Weighted clusters for the spin-1/2 XXZ model on the triangle-decorated tungsten carbide net, J = (1, 1), Δ = 0.5

Spins 1/2 sit on the infinite tungsten carbide net with an extra site joined to both ends of every bond. Its 3D cell has eight sites (A1, A2, B1 to B6), and A2(−1,0,0) is A2 shifted by (−1,0,0) cells. Each cell's 18 bonds form two symmetry classes:
class 1, J₁ = 1: A1–A2, A1–A2(−1,0,0), A1–A2(0,1,0), A1–A2(0,0,1), A1–A2(−1,0,1), A1–A2(0,1,1) (original bonds, making a connected net)
class 2, J₂ = 1: A1–B1, A1–B2, A1–B3, A1–B4, A1–B5(0,1,1), A1–B6(−1,0,0), A2–B1, A2–B2(0,0,−1), A2–B3(1,0,−1), A2–B4(0,−1,0), A2–B5, A2–B6 (making a connected net)
H = Σ J (SˣᵢSˣⱼ + SʸᵢSʸⱼ + Δ SᶻᵢSᶻⱼ) counts each bond once, with Δ = 0.5 and ħ = 1. Bound the ground-state energy per site, e.

Bounds are rounded outwards (lower ones down, upper ones up). Unless stated otherwise, gaps and percentages come from the printed numbers.

Let t₁, t₂ be the means of ⟨SˣSˣ + SʸSʸ⟩ over each class and z₁, z₂ those of ⟨SᶻSᶻ⟩ over each class. Then e = 0.75 t₁ + 1.5 t₂ + 0.375 z₁ + 0.75 z₂. One bond splits by its total Sᶻ, with levels −0.625, 0.375, 0.125. Term by term, e ≥ −(9/4) × 0.625 > −1.4063.

Any state bounds e from above. These repeat a unit along the given cell vectors, perhaps with commuting or disjoint gates on top, so that interval arithmetic can evaluate them on the infinite lattice.
optimized unit | repeated by | e ≤
eight unentangled spins | (1,0,0) (0,1,0) (0,0,1) | −0.2812
eight spins with 18 commuting gates exp(−iθSᶻSᶻ), one a bond, in local axes | (1,0,0) (0,1,0) (0,0,1) | −0.3362
one 16-site cluster | (1,1,−1) (1,0,0) (0,1,1) | −0.3181
one 16-site cluster joined by three 4-site gates | (1,0,0) (0,1,0) (0,0,2) | −0.3382

For Anderson's cluster bound, spread one cell's total couplings, 6 for t₁, 12 for t₂, 3 for z₁ and 6 for z₂, over the matching terms in a cluster, to make an operator W. Averaged over its symmetry copies, ⟨W⟩ = 8e in the ground state, so e ≥ λ/8 for its lowest eigenvalue λ. The weights can be tuned, and other terms added with weights that cancel over equivalent places, since neither changes that average. These are six of 50 clusters tried with tuned weights, each the best trade-off of bound and simplicity in its size range, except V, picked as a weaker contrast:
I, A1 with four of its twelve neighbours: A1, B1, A2, B2, A2(0,0,1)
II, a class-2 bond with five of its eleven neighbours: A1, B1, A2, B4, B6(−1,0,0), A2(−1,0,0), A2(0,1,0)
III, A1 with eight of its twelve neighbours: A1, B1, A2, B2, A2(0,0,1), B4, B6(−1,0,0), A2(−1,0,0), A2(0,1,0)
IV, A1 with ten of its twelve neighbours and one further site: A1, B1, A2, B2, A2(0,0,1), B4, B6(−1,0,0), A2(−1,0,0), A2(0,1,0), A1(0,0,−1), B3, B5(0,1,1)
V, a class-1 hexagon with six of its 48 neighbours: A1, A2, A1(1,0,0), A2(1,1,0), A1(1,1,0), A2(0,1,0), B1, B4, B6, B4(1,0,0), B6(0,1,0), B1(1,1,0)
VI, A1 with its twelve neighbours and one further site: A1, B1, A2, B2, A2(0,0,1), B4, B6(−1,0,0), A2(−1,0,0), A2(0,1,0), A1(0,0,−1), B3, B5(0,1,1), A2(−1,0,1), A2(0,1,1)

The table has certified lower bounds on e, with the number of free weights in brackets. The gap is from a row's best bound to the best trial state's energy, relative to that energy's magnitude, 0.3382.
cluster | sites | bonds by class | equal weights | tuned weights | added pair terms | added four-site terms | gap | seconds
I | 5 | 2+4 | −0.4688 | −0.4688 (2) | none free | none free | 39% | 0.1
II | 7 | 3+6 | −0.4688 | −0.4365 (2) | none free | none free | 29% | 0.3
III | 9 | 4+8 | −0.4688 | −0.4022 (14) | −0.4022 (26) | not run | 19% | 0.5
IV | 12 | 7+10 | −0.5755 | −0.3849 (20) | −0.3786 (58) | not run | 12% | 8
V | 12 | 6+12 | −0.4688 | none free | none free | none free | 39% | 0.5
VI | 14 | 9+12 | −0.5700 | −0.3682 (10) | −0.3666 (24) | not run | 8.4% | 13
On VI, tuned weights close 87% of the gap from −0.5700 and added pair terms 0.69%. The 9 sites of III beat the 12 of V by 0.0666.

Number the sites of VI from 1 to 14. Each row's terms share its weight evenly.
for | terms | equal weight | mean in a ground state of that W | tuned weight
t₁ | 1–3, 1–8, 1–9 | 2 | 0.132 | 3
t₁ | 1–5, 1–13, 1–14 | 2 | 0.080 | 3
t₁ | 3–10, 8–10, 9–10 | 2 | −0.263 | 0
t₂ | 1–2, 1–6, 1–7 | 3 | −0.242 | 3.89
t₂ | 1–4, 1–11, 1–12 | 3 | −0.092 | 3.88
t₂ | 2–3, 6–9, 7–8 | 3 | −0.375 | 2.11
t₂ | 4–5, 11–13, 12–14 | 3 | −0.488 | 2.12
z₁ | 1–3, 1–8, 1–9 | 1 | 0.041 | 1.5
z₁ | 1–5, 1–13, 1–14 | 1 | 0.025 | 1.5
z₁ | 3–10, 8–10, 9–10 | 1 | −0.104 | 0
z₂ | 1–2, 1–6, 1–7 | 1.5 | −0.105 | 2.89
z₂ | 1–4, 1–11, 1–12 | 1.5 | −0.033 | 2.91
z₂ | 2–3, 6–9, 7–8 | 1.5 | −0.173 | 0.1
z₂ | 4–5, 11–13, 12–14 | 1.5 | −0.242 | 0.1
Equal weights let t₂ be −0.488 on 4–5 but −0.092 on the equivalent 1–4. Tuning gives these two terms the weights 0.71 and 1.3, and both means become −0.186 in a mixture of the tuned W's lowest states. For total Sᶻ = 2, 3, 4, 5, 6, W's lowest levels are −2.9458, −2.9461, −2.9461, −2.9428, −2.9365, and no other sector goes below the least of them. With these rounded weights, interval Cholesky factorization proves W ≥ −2.9462, so e ≥ −0.3683. The table's −0.3682 comes from a separate certificate, with the weights tuned to seven decimals.

That optimum still tells apart operators that the lattice makes equivalent. Added terms equalize the sets (a), (b) and (c) in turn, each the best of up to four tried, using four of the 14 further free weights.
set | added terms | mean just before its turn | weight
(a) | SˣSˣ + SʸSʸ on 1–10 | 0.009 | −0.17
(a) | SˣSˣ + SʸSʸ on 3–5, 8–13, 9–14 | 0.172 | 0.17
(b) | SˣSˣ + SʸSʸ on 2–5, 6–14, 7–13 | 0.053 | 0.07
(b) | SˣSˣ + SʸSʸ on 2–10, 6–10, 7–10 | −0.109 | −0.11
(b) | SˣSˣ + SʸSʸ on 3–4, 8–11, 9–12 | 0.054 | 0.04
(c) | Sᶻ₁Sᶻ₁₀ | 0.035 | 0.02
(c) | Sᶻ₃Sᶻ₅, Sᶻ₈Sᶻ₁₃, Sᶻ₉Sᶻ₁₄ | −0.014 | −0.02
The 14 earlier weights are now 2.99, 3.06, −0.05, 3.95, 3.95, 2.02, 2.08, 1.5, 1.49, 0.01, 2.74, 2.83, 0.22, 0.21. With this rounding, W ≥ −2.9334, so e ≥ −0.3667, a gain of 0.0016. With unrounded weights, the three steps bring 15%, 80% and 5% of the gain. The table's −0.3666 comes from a separate certificate, with all 24 free weights tuned to seven decimals.

The best lower bound is the table's entry for VI with added pair terms, whose certificate isn't printed. So −0.3666 ≤ e ≤ −0.3382, which is 0.0570 to 0.0854 below the unentangled state's −0.2812.
uncertified mean | optimum of cluster VI | best trial state | difference × coefficient in e
t₁ | −0.0469 | 0.0535 | 0.0753
t₂ | −0.1826 | −0.2209 | −0.0575
z₁ | −0.0042 | 0.0100 | 0.0053
z₂ | −0.0744 | −0.0677 | 0.0050
The last column adds up to 0.0281, which differs from cluster VI's gap of 0.0284 owing to rounding.

Retuning cluster IV, without added terms, at other values of Δ gives these bounds, beside its uncertified means:
Δ | e ≥ | t₁ | t₂ | z₁ | z₂
−0.1 | −0.3183 | −0.09 | −0.17 | −0.01 | −0.06
0.1 | −0.3387 | −0.10 | −0.17 | −0.01 | −0.07
0.3 | −0.3608 | −0.11 | −0.16 | −0.01 | −0.07
0.7 | −0.4110 | −0.12 | −0.15 | −0.004 | −0.09
0.9 | −0.4392 | −0.08 | −0.16 | −0.05 | −0.08
1.3 | −0.5017 | −0.05 | −0.17 | −0.07 | −0.07
Used as a trial state at another Δ, the original ground state has energy e + (0.75 z₁ + 1.5 z₂)(Δ − 0.5), which can't be below that row's bound. Since e ≤ −0.3382, Δ = 1.3 gives 0.75 z₁ + 1.5 z₂ ≥ (−0.5017 + 0.3382)/0.8 ≥ −0.205 and Δ = −0.1 gives 0.75 z₁ + 1.5 z₂ ≤ (−0.3183 + 0.3382)/(−0.6) ≤ −0.033.